A particle in a heptomino with one partition

· A · ·
B C D E
F G · ·

A to G are unit squares. A wall of zero thickness stands between C and G. Bound the lowest eigenvalue λ of the continuum −∇² in the lettered region, with ψ = 0 on its walls. Is the five-point finite-difference eigenvalue a bound here?

Bounds are rounded outwards (lower ones down, upper ones up). Gaps and percentages come from the printed bounds.

Enlarging the region lowers λ, so the enclosing 4×3 box gives λ ≥ π²(1/16 + 1/9) ≥ 1.713. Rounding it into a disc of the same area 7 also lowers it (Faber–Krahn), so λ ≥ 2.4048²π/7 ≥ 2.595. Along a wall-to-wall chord of length ℓ, the kinetic energy is at least π²/ℓ² per unit probability. Summed over the axis-parallel chords through a point, 1/ℓ² is 1/16 + 1/4 = 5/16 in B and C; 1/4 + 1/4 = 1/2 in F; 1/16 + 1 = 17/16 in D and E; 1/4 + 1 = 5/4 in A and G. So λ ≥ 5π²/16 ≥ 3.084.

The inscribed 4×1 rectangle BCDE gives λ ≤ 17π²/16 ≤ 10.49. A better trial state mixes the normalized ground states of four rectangles, each extended by zero: u₁ on BCDE (4×1, level 10.49), u₂ on AC (1×2, level 12.34), u₃ on BF (1×2, level 12.34) and u₄ on FG (2×1, level 12.34). Where they overlap, (∫uᵢuⱼ, ∫∇uᵢ·∇uⱼ) is (0.347, 1.08) for u₁u₂; (0.144, 0.445) for u₁u₃; (0.360, 1.78) for u₃u₄. These are rounded to the safe side, and ψ = 10u₁ + 6u₂ + 3u₃ + u₄ has ∫ψ² ≥ 198.44 and ∫|∇ψ|² ≤ 1783.62, so λ ≤ 8.989.

Hersch's method gives each shared edge its own number p, and adds p∫ψ² over that edge to the energy on one side and −p∫ψ² on the other, which changes nothing in total. Each square then separates into intervals with these Robin coefficients at their ends (∞ at walls), and λ is at least the lowest square's level. The table gives each interval's two coefficients and its ground state, with rounded constants and coordinates measured within the square, and adds up the exact levels, each rounded down.

square | x ends: ground state | y ends: ground state | level ≥
A | (∞, ∞): sin(πx) | (−2, ∞): sinh(1.92(1−y)) | 9.86 − 3.67 = 6.19
B | (∞, 0.1): sin(1.63x) | (0.6, ∞): sin(1.88(1−y)) | 2.66 + 3.53 = 6.19
C | (−0.1, 1.9): sin(0.990(1−x) + 0.48) | (∞, 2): sin(2.29y) | 0.97 + 5.23 = 6.20
D | (−1.9, 2): sinh(1.90(1−x) + 1.8) | (∞, ∞): sin(πy) | −3.61 + 9.86 = 6.25
E | (−2, ∞): sinh(1.92(1−x)) | (∞, ∞): sin(πy) | −3.67 + 9.86 = 6.19
F | (∞, 2): sin(2.29x) | (∞, −0.6): sin(1.05y) | 5.23 + 1.10 = 6.33
G | (−2, ∞): sinh(1.92(1−x)) | (∞, ∞): sin(πy) | −3.67 + 9.86 = 6.19

Hence λ ≥ 6.19, set by A, B, E and G. Subdividing tightens this. Each row below uses the optimal p on its grid for the lower bound, and Rayleigh–Ritz with piecewise biquadratic functions for the upper one. Graded parts grow as 1:3:5:… from both ends.

parts per side | numbers p | functions | lower | upper | gap/upper | time
1 | 6 | 13 | 6.23 | 7.84 | 21% | 6 ms
2 equal | 40 | 81 | 6.64 | 7.66 | 13% | 10 ms
4 equal | 192 | 385 | 7.02 | 7.55 | 7.0% | 30 ms
8 equal | 832 | 1665 | 7.24 | 7.50 | 3.5% | 80 ms
8 graded | 832 | 1665 | 7.34 | 7.47 | 1.7% | 90 ms
16 graded | 3456 | 6913 | 7.422 | 7.458 | 0.48% | 0.4 s

The certificate's 6.19 closes 71% of the gap between the chords' 3.084 and the upper bound 7.458.

On a box, the five-point Laplacian always underestimates λ. On this region it gives, in floating point:

spacing | inner points | eigenvalue | verdict
1/2 | 13 | 7.673 | too high
1/3 | 40 | 7.863 | too high
1/4 | 81 | 7.832 | too high
1/6 | 205 | 7.741 | too high
1/8 | 385 | 7.678 | too high
1/12 | 913 | 7.607 | too high
1/16 | 1665 | 7.569 | too high
1/24 | 3841 | 7.530 | too high

So it is not a lower bound here.